Proving the ground-state spin of a triangle of two-orbital ions with six electrons as the crystal field varies

The cluster has six orbitals and six electrons, with model parameters in eV:
- ions A, B and C: orbitals a and b at ε = 0, with a raised by 0.3; U = 1.5, J = 0.3
Each atom has Σ εᵢnᵢ + U Σ nᵢ↑nᵢ↓, plus Kanamori's (U − 5J/2)nᵢnⱼ − 2J Sᵢ·Sⱼ + J(c†ᵢ↑c†ᵢ↓cⱼ↓cⱼ↑ + h.c.) for each pair of its orbitals. The hopping −t Σσ (c†ᵢσ cⱼσ + h.c.) has t = 0.4 for A(a)–B(a), B(a)–C(a) and A(a)–C(a); t = 0.2 for A(b)–B(b), B(b)–C(b) and A(b)–C(b).

Let H(λ) be this Hamiltonian with λ eV added to the levels of A(b), B(b) and C(b). E(S) is the finite model's lowest energy with six electrons and total spin S. Which spin is lowest at each point of 0.5 ≤ λ ≤ 3?

Lower bounds are rounded down, intervals where the spin is proved are rounded inwards, and those that contain a crossing outwards. Percentages come from the printed intervals.

Values on a grid prove nothing in between, but each E is a minimum of functions linear in λ, and so is concave. It therefore lies above the chord through any two lower bounds, between their points, and below the straight line ⟨H(λ)⟩ of any one trial state, whose slope is that state's occupation of the raised orbitals. The lower bounds below come from verified Cholesky factorizations (the numbers of multiplets are 175 for S = 0 and 189 for S = 1; 0.3 s in all), and the lines from the lowest state at each point, rounded upwards.

λ | E(0) ≥ | line above E(0) | E(1) ≥ | line above E(1) | other spins ≥
0.5 | 3.6060 | 2.1062 + 3λ | 3.6488 | 2.1493 + 2.9992λ | 3.8398
1 | 5.1060 | 2.1063 + 2.9998λ | 5.1196 | 3.0793 + 2.0404λ | 5.3280
1.1 | 5.4059 | 2.1065 + 2.9997λ | 5.3231 | 3.089 + 2.0312λ | 5.5314
1.5 | 6.1643 | 5.8528 + 0.2078λ | 6.1304 | 4.5309 + 1.0664λ | 6.3400
1.538 | 6.1715 | 5.9088 + 0.1709λ | 6.1708 | 4.5396 + 1.0607λ | 6.4166
3 | 6.2487 | 6.189 + 0.02λ | 7.6691 | 4.6371 + 1.0108λ | 9.3508

The lines above E(1) from λ = 1.1 and 1.5 meet at λ ≈ 1.4945, at a height of 6.1246. The nearest rival chord, under E(0), is at 6.1539 there and clears both ends too, so S = 1 on that whole interval. Between λ = 1 and 1.1, the chord under E(1) minus the line 2.1063 + 2.9998λ above E(0) goes from 0.0135 to −0.08298, which gives S = 0 from 1 up to 1.01399. Between λ = 1.1 and 1, the chord under E(0) minus the line 3.089 + 2.0312λ above E(1) goes from 0.08258 to −0.0142, which gives S = 1 from 1.1 down to 1.015. The points were chosen one at a time, each near the middle of a long stretch that was still open. Using every interval's chords and the lines from its two ends, they decide this much:

point added | proved | share of the range left open
0.5 and 3 | S = 0 on (0.5, 0.53) and (2.11, 3) | 63%
1 | S = 0 on (0.5, 1) and (1.87, 3) | 35%
1.5 | S = 0 on (0.5, 1.01) and (1.55, 3); S = 1 on (1.18, 1.53) | 7.6%
1.1 | S = 0 on (0.5, 1.0139) and (1.5417, 3); S = 1 on (1.0143, 1.5334) | 0.35%
1.538 | S = 0 on (0.5, 1.01399) and (1.53899, 3); S = 1 on (1.0143, 1.53853) | 0.031%

The singlet and the triplet cross somewhere in 1.01399 ≤ λ ≤ 1.01430. At λ = 1 their lines' slopes are 2.9998 and 2.0404, so raising λ favours the triplet. The triplet and the singlet cross somewhere in 1.53853 ≤ λ ≤ 1.53899. At λ = 1.538 their lines' slopes are 1.0607 and 0.1709, so raising λ favours the singlet.